Anticommuting sets for the Majorana–Hubbard model on an infinite stub chain

The γᵢ are Hermitian, with γᵢγⱼ + γⱼγᵢ = 2δᵢⱼ, and both fermion parities are allowed. A string is a Hermitian product such as iγ₁γ₂, and squares to 1. H is the sum of h over all shifts of the site numbers by multiples of 3. Enclose the ground-state energy per cell, e₀, for
  (a) h = −iγ₁γ₂ − iγ₁γ₃ + 2iγ₃γ₄ − 2γ₁γ₂γ₄γ₅ − 2γ₂γ₃γ₅γ₆ + 3γ₃γ₄γ₆γ₇
  (b) h = 2iγ₁γ₂ + 2iγ₁γ₃ + 3iγ₃γ₄ + 3γ₁γ₂γ₄γ₅ + γ₂γ₃γ₅γ₆ − γ₃γ₄γ₆γ₇
  (c) h = 3iγ₁γ₂ + 3iγ₁γ₃ + 3iγ₃γ₄ − γ₁γ₂γ₃γ₄ + 2γ₁γ₃γ₄γ₆

Bounds are rounded outwards (lower ones down, upper ones up). Percentages come from the rounded numbers as printed.

(a) Giving each term its own lowest eigenvalue, e₀ ≥ −11. After averaging the state over shifts, a string and its shifts have the same mean. These terms anticommute:
  iγ₁γ₂ with iγ₁γ₃, γ₂γ₃γ₅γ₆
  iγ₁γ₃ with iγ₃γ₄, γ₁γ₂γ₄γ₅, γ₂γ₃γ₅γ₆, γ₃γ₄γ₆γ₇
  iγ₃γ₄ with γ₁γ₂γ₄γ₅, γ₂γ₃γ₅γ₆, iγ₄γ₅, iγ₄γ₆, γ₄γ₅γ₇γ₈
  γ₁γ₂γ₄γ₅ with γ₃γ₄γ₆γ₇, iγ₄γ₆, γ₅γ₆γ₈γ₉
  γ₂γ₃γ₅γ₆ with iγ₄γ₅, iγ₄γ₆, iγ₆γ₇, γ₄γ₅γ₇γ₈, γ₆γ₇γ₉γ₁₀
  γ₃γ₄γ₆γ₇ with iγ₄γ₅, γ₅γ₆γ₈γ₉, iγ₇γ₈, iγ₇γ₉, γ₇γ₈γ₁₀γ₁₁
A sum Σ aP of mutually anticommuting strings squares to Σ a², so it is at least −√(Σ a²). Splitting the terms into such groups,
  2iγ₃γ₄ − iγ₄γ₅ ≥ −√(4 + 1) = −√5
  −iγ₄γ₆ − 2γ₂γ₃γ₅γ₆ − 2γ₄γ₅γ₇γ₈ + 3γ₆γ₇γ₉γ₁₀ ≥ −√(1 + 4 + 4 + 9) = −3√2
and e₀ ≥ −3√2 − √5 ≥ −6.4788.

Putting a = ⟨P⟩ gives Σ⟨P⟩² ≤ 1 on any such set. These inequalities can be added with weights, even where the sets overlap. The weighted sets
  5 × {iγ₃γ₄, γ₂γ₃γ₅γ₆, iγ₄γ₅, iγ₄γ₆}
  1 × {iγ₃γ₄, γ₂γ₃γ₅γ₆, iγ₄γ₆, γ₄γ₅γ₇γ₈}
  9 × {γ₂γ₃γ₅γ₆, iγ₄γ₆, γ₄γ₅γ₇γ₈, γ₆γ₇γ₉γ₁₀}
add up to 5⟨iγ₁γ₂⟩² + 15⟨iγ₁γ₃⟩² + 6⟨iγ₃γ₄⟩² + 10⟨γ₁γ₂γ₄γ₅⟩² + 15⟨γ₂γ₃γ₅γ₆⟩² + 9⟨γ₃γ₄γ₆γ₇⟩² ≤ 15. By Cauchy–Schwarz, with each squared coupling divided by its coefficient in that sum,
  ⟨h⟩² ≤ 15·(1/5 + 1/15 + 4/6 + 4/10 + 4/15 + 9/9) = 39,
so e₀ ≥ −√39 ≥ −6.2450.

For an upper bound, take the uniform mixture with iγ₃γ₄ = −1, repeated every three sites. Only products of the fixed strings have nonzero means, so ⟨iγ₁γ₂⟩ = ⟨iγ₁γ₃⟩ = ⟨γ₁γ₂γ₄γ₅⟩ = ⟨γ₂γ₃γ₅γ₆⟩ = 0, ⟨γ₃γ₄γ₆γ₇⟩ = −1. This gives ⟨h⟩ = 2·(−1) + 3·(−1) = −5.

Hence −6.2450 ≤ e₀ ≤ −5, a gap of 25% of the trial energy's depth below the spectrum's mean (at 0). A ring of 18 sites gives −5.481 (uncertified).

(b) Term by term, e₀ ≥ −12. Grouping the terms,
  3iγ₃γ₄ + 2iγ₄γ₆ + γ₂γ₃γ₅γ₆ + 3γ₄γ₅γ₇γ₈ ≥ −√(9 + 4 + 1 + 9) = −√23
  2iγ₄γ₅ − γ₃γ₄γ₆γ₇ ≥ −√(4 + 1) = −√5
and e₀ ≥ −√5 − √23 ≥ −7.0319.

The weighted sets
  5 × {iγ₃γ₄, γ₂γ₃γ₅γ₆, iγ₄γ₅, iγ₄γ₆}
  4 × {iγ₃γ₄, γ₂γ₃γ₅γ₆, iγ₄γ₆, γ₄γ₅γ₇γ₈}
  3 × {γ₂γ₃γ₅γ₆, iγ₄γ₆, γ₄γ₅γ₇γ₈, γ₆γ₇γ₉γ₁₀}
add up to 5⟨iγ₁γ₂⟩² + 12⟨iγ₁γ₃⟩² + 9⟨iγ₃γ₄⟩² + 7⟨γ₁γ₂γ₄γ₅⟩² + 12⟨γ₂γ₃γ₅γ₆⟩² + 3⟨γ₃γ₄γ₆γ₇⟩² ≤ 12. By Cauchy–Schwarz,
  ⟨h⟩² ≤ 12·(4/5 + 4/12 + 9/9 + 9/7 + 1/12 + 1/3) = 1611/35,
so e₀ ≥ −6.7845.

For an upper bound, start from the uniform mixture with iγ₁γ₂ = −1, repeated every three sites. With c = cos θ and s = sin θ, U = exp(iθG/2) has U†PU = cP + i·sPG if P anticommutes with G. Apply U, with all its repeats, in turn for
  G = iγ₃γ₅, c₁ = 24/25, s₁ = 7/25
  G = iγ₂γ₃, c₂ = 40/41, s₂ = 9/41
Only products of the fixed strings have nonzero means in the starting state, so ⟨iγ₁γ₂⟩ = −c₁c₂ = −192/205, ⟨iγ₁γ₃⟩ = −c₁s₂ = −216/1025, ⟨iγ₃γ₄⟩ = −s₁c₂ = −56/205, ⟨γ₁γ₂γ₄γ₅⟩ = −c₁²c₂² = −36864/42025, ⟨γ₂γ₃γ₅γ₆⟩ = 0, ⟨γ₃γ₄γ₆γ₇⟩ = −s₁²c₂² = −3136/42025. This gives ⟨h⟩ = 2·(−192/205) + 2·(−216/1025) + 3·(−56/205) + 3·(−36864/42025) + 3136/42025 ≤ −5.6711.

Hence −6.7845 ≤ e₀ ≤ −5.6711, a gap of 20% of the trial energy's depth below the spectrum's mean (at 0). A ring of 18 sites gives −5.739.

(c) Term by term, e₀ ≥ −12. These terms anticommute:
  iγ₁γ₂ with iγ₁γ₃, γ₁γ₃γ₄γ₆
  iγ₁γ₃ with iγ₃γ₄
  iγ₃γ₄ with iγ₄γ₅, iγ₄γ₆, γ₄γ₅γ₆γ₇, γ₄γ₆γ₇γ₉
  γ₁γ₂γ₃γ₄ with γ₁γ₃γ₄γ₆, iγ₄γ₅, iγ₄γ₆, γ₄γ₅γ₆γ₇, γ₄γ₆γ₇γ₉
  γ₁γ₃γ₄γ₆ with iγ₄γ₅, iγ₆γ₇
Grouping the terms,
  3iγ₃γ₄ + 3iγ₄γ₅ + 3iγ₄γ₆ ≥ −√(9 + 9 + 9) = −3√3
  −γ₁γ₂γ₃γ₄ + 2γ₁γ₃γ₄γ₆ ≥ −√(1 + 4) = −√5
and e₀ ≥ −3√3 − √5 ≥ −7.4323.

The weighted sets
  4 × {iγ₃γ₄, iγ₄γ₅, iγ₄γ₆}
  1 × {γ₁γ₂γ₃γ₄, γ₁γ₃γ₄γ₆, iγ₄γ₅}
  1 × {iγ₃γ₄, iγ₄γ₅, γ₄γ₆γ₇γ₉}
  1 × {iγ₃γ₄, γ₄γ₅γ₆γ₇, γ₄γ₆γ₇γ₉}
add up to 6⟨iγ₁γ₂⟩² + 4⟨iγ₁γ₃⟩² + 6⟨iγ₃γ₄⟩² + 2⟨γ₁γ₂γ₃γ₄⟩² + 3⟨γ₁γ₃γ₄γ₆⟩² ≤ 7. By Cauchy–Schwarz,
  ⟨h⟩² ≤ 7·(9/6 + 9/4 + 9/6 + 1/2 + 4/3) = 595/12,
so e₀ ≥ −7.0416.

For an upper bound, start from the uniform mixture with iγ₁γ₃ = iγ₄γ₆ = −1, repeated every six sites. Apply U, with all its repeats, in turn for
  G = iγ₅γ₆, c₁ = 12/13, s₁ = −5/13
  G = iγ₂γ₃, c₂ = 12/13, s₂ = −5/13
  G = iγ₁γ₄, c₃ = 24/25, s₃ = −7/25
Then ⟨iγ₁γ₂⟩ = s₂c₃ = −24/65, ⟨iγ₁γ₃⟩ = −c₂c₃ = −288/325, ⟨iγ₃γ₄⟩ = c₂s₃ = −84/325, ⟨γ₁γ₂γ₃γ₄⟩ = ⟨iγ₆γ₇⟩ = ⟨γ₄γ₅γ₆γ₇⟩ = 0, ⟨γ₁γ₃γ₄γ₆⟩ = −c₁c₂ = −144/169, ⟨iγ₄γ₅⟩ = s₁c₃ = −24/65, ⟨iγ₄γ₆⟩ = −c₁c₃ = −288/325, ⟨γ₄γ₆γ₇γ₉⟩ = −c₁c₂c₃² = −82944/105625. The terms of h and of its shift by 3 give e₀ ≤ [3·(−24/65) + 3·(−288/325) + 3·(−84/325) + 2·(−144/169) + 3·(−24/65) + 3·(−288/325) + 2·(−82944/105625)]/2 ≤ −5.7911.

Hence −7.0416 ≤ e₀ ≤ −5.7911, a gap of 22% of the trial energy's depth below the spectrum's mean (at 0). A ring of 18 sites gives −5.989.